Positive operators on three qubits: is (A + B)² ≥ A²?

X, Y, Z are Pauli matrices, and a string is a product of them. Show that A and B are nonnegative, and decide whether (A + B)² ≥ A², as it would be for numbers.
  (a) A = 7 − 2Z₁ − 3Z₁Z₃ − 4Y₂Y₃; B = 3 + 2X₁Z₂ + X₁Z₃
  (b) A = 5 − Z₁ + 2Z₁Z₃ − 3Y₂Y₃; B = 4 + 2X₁Z₂ + 2X₁Z₃
  (c) A = 7 − Z₁ + 3Z₁Z₃ + 4Y₂Y₃; B = 7 + 3X₁Z₂ + 4X₁Z₃
  (d) A = 7 + 2Z₁ + 2Z₁Z₃ + 4Y₂Y₃; B = 2 − X₁Z₂ − X₁Z₃

Bounds are rounded outwards (lower ones down, upper ones up).

(a) A sum Σ aP of mutually anticommuting strings squares to Σ a², so it is at least −√(Σ a²). Splitting the terms into such groups,
  −3Z₁Z₃ − 4Y₂Y₃ ≥ −√(9 + 16) = −5
  −2Z₁ ≥ −2
and A ≥ 0. Likewise
  2X₁Z₂ + X₁Z₃ ≥ −3 (term by term)
and B ≥ 0. If A and B commuted, that would settle it. But AB − BA = −8iY₁Z₂ − 4iY₁Z₃ − 12iY₁Z₂Z₃ − 6iY₁ − 16iX₁X₂Y₃ − 8iX₁Y₂X₃.

Anticommuting pairs drop out of the symmetric product: AB + BA = 42 − 12Z₁ − 18Z₁Z₃ − 24Y₂Y₃ + 28X₁Z₂ + 14X₁Z₃, and B² = 14 + 4Z₂Z₃ + 12X₁Z₂ + 6X₁Z₃. The question is whether M = (A + B)² − A² = AB + BA + B² = 56 + 2H is nonnegative, where H = −6Z₁ − 9Z₁Z₃ − 12Y₂Y₃ + 20X₁Z₂ + 10X₁Z₃ + 2Z₂Z₃.

Take the state (unnormalized, with Z = 1 on ↑):
  4|↑↑↑⟩ − 2|↑↓↓⟩ − 2|↓↑↑⟩ − |↓↓↓⟩ on sites 1, 2 and 3, with ⟨Z₁⟩ = 3/5, ⟨X₁Z₂⟩ = ⟨X₁Z₃⟩ = −4/5, ⟨Z₁Z₃⟩ = 9/25, ⟨Y₂Y₃⟩ = 12/25, ⟨Z₂Z₃⟩ = 1
This gives ⟨H⟩ = −6·(3/5) − 9·(9/25) − 12·(12/25) + 20·(−4/5) + 10·(−4/5) + 2 = −173/5 = −34.6. Then ⟨M⟩ = 56 + 2·(−34.6) = −13.2, so the inequality is false. M's least eigenvalue (uncertified) is about −13.239.

(b) Grouping the terms,
  2Z₁Z₃ − 3Y₂Y₃ ≥ −√(4 + 9) = −√13
  −Z₁ ≥ −1
and A ≥ 4 − √13 ≥ 0.39. Likewise
  2X₁Z₂ + 2X₁Z₃ ≥ −4 (term by term)
and B ≥ 0. But AB − BA = −4iY₁Z₂ − 4iY₁Z₃ + 8iY₁Z₂Z₃ + 8iY₁ − 12iX₁X₂Y₃ − 12iX₁Y₂X₃.

Now AB + BA = 40 − 8Z₁ + 16Z₁Z₃ − 24Y₂Y₃ + 20X₁Z₂ + 20X₁Z₃, and B² = 24 + 8Z₂Z₃ + 16X₁Z₂ + 16X₁Z₃. The question is whether M = AB + BA + B² = 64 + 4H is nonnegative, where H = −2Z₁ + 4Z₁Z₃ − 6Y₂Y₃ + 9X₁Z₂ + 9X₁Z₃ + 2Z₂Z₃.

Take the state:
  3|↑↑↑⟩ − 5|↑↓↓⟩ − 2|↓↑↑⟩ − 3|↓↓↓⟩ on sites 1, 2 and 3, with ⟨Z₁⟩ = 21/47, ⟨X₁Z₂⟩ = ⟨X₁Z₃⟩ = −42/47, ⟨Z₁Z₃⟩ = −11/47, ⟨Y₂Y₃⟩ = 18/47, ⟨Z₂Z₃⟩ = 1
This gives ⟨H⟩ = −2·(21/47) + 4·(−11/47) − 6·(18/47) + 9·(−42/47) + 9·(−42/47) + 2 = −856/47 ≤ −18.2127. Then ⟨M⟩ = 64 + 4·(−856/47) = −416/47 ≤ −8.8510, so the inequality is false. M's least eigenvalue is about −8.880.

(c) Grouping the terms,
  3Z₁Z₃ + 4Y₂Y₃ ≥ −√(9 + 16) = −5
  −Z₁ ≥ −1
and A ≥ 1. Likewise
  3X₁Z₂ + 4X₁Z₃ ≥ −7 (term by term)
and B ≥ 0. But AB − BA = −6iY₁Z₂ − 8iY₁Z₃ + 18iY₁Z₂Z₃ + 24iY₁ + 24iX₁X₂Y₃ + 32iX₁Y₂X₃.

Now AB + BA = 98 − 14Z₁ + 42Z₁Z₃ + 56Y₂Y₃ + 42X₁Z₂ + 56X₁Z₃, and B² = 74 + 24Z₂Z₃ + 42X₁Z₂ + 56X₁Z₃. The question is whether M = AB + BA + B² = 172 + 2H is nonnegative, where H = −7Z₁ + 21Z₁Z₃ + 28Y₂Y₃ + 42X₁Z₂ + 56X₁Z₃ + 12Z₂Z₃.

Take the state:
  3|↑↑↑⟩ + 6|↑↓↓⟩ − 2|↓↑↑⟩ + 4|↓↓↓⟩ on sites 1, 2 and 3, with ⟨Z₁⟩ = 5/13, ⟨X₁Z₂⟩ = ⟨X₁Z₃⟩ = −12/13, ⟨Z₁Z₃⟩ = −3/13, ⟨Y₂Y₃⟩ = −4/13, ⟨Z₂Z₃⟩ = 1
This gives ⟨H⟩ = −7·(5/13) + 21·(−3/13) + 28·(−4/13) + 42·(−12/13) + 56·(−12/13) + 12 = −1230/13 ≤ −94.6153. Then ⟨M⟩ = 172 + 2·(−1230/13) = −224/13 ≤ −17.2307, so the inequality is false. M's least eigenvalue is about −17.242.

(d) Grouping the terms,
  2Z₁Z₃ + 4Y₂Y₃ ≥ −√(4 + 16) = −2√5
  2Z₁ ≥ −2
and A ≥ 5 − 2√5 ≥ 0.52. Likewise
  −X₁Z₂ − X₁Z₃ ≥ −2 (term by term)
and B ≥ 0. But AB − BA = −4iY₁Z₂ − 4iY₁Z₃ − 4iY₁Z₂Z₃ − 4iY₁ − 8iX₁X₂Y₃ − 8iX₁Y₂X₃.

Now AB + BA = 28 + 8Z₁ + 8Z₁Z₃ + 16Y₂Y₃ − 14X₁Z₂ − 14X₁Z₃, and B² = 6 + 2Z₂Z₃ − 4X₁Z₂ − 4X₁Z₃. The question is whether M = AB + BA + B² = 34 + 2H is nonnegative, where H = 4Z₁ + 4Z₁Z₃ + 8Y₂Y₃ − 9X₁Z₂ − 9X₁Z₃ + Z₂Z₃.

Take the state:
  3|↑↑↑⟩ − 2|↑↓↓⟩ + 6|↓↑↑⟩ + 4|↓↓↓⟩ on sites 1, 2 and 3, with ⟨Z₁⟩ = −3/5, ⟨X₁Z₂⟩ = ⟨X₁Z₃⟩ = 4/5, ⟨Z₁Z₃⟩ = −3/13, ⟨Y₂Y₃⟩ = −36/65, ⟨Z₂Z₃⟩ = 1
This gives ⟨H⟩ = 4·(−3/5) + 4·(−3/13) + 8·(−36/65) − 9·(4/5) − 9·(4/5) + 1 = −275/13 ≤ −21.1538. Then ⟨M⟩ = 34 + 2·(−275/13) = −108/13 ≤ −8.3076, so the inequality is false. M's least eigenvalue is about −8.342.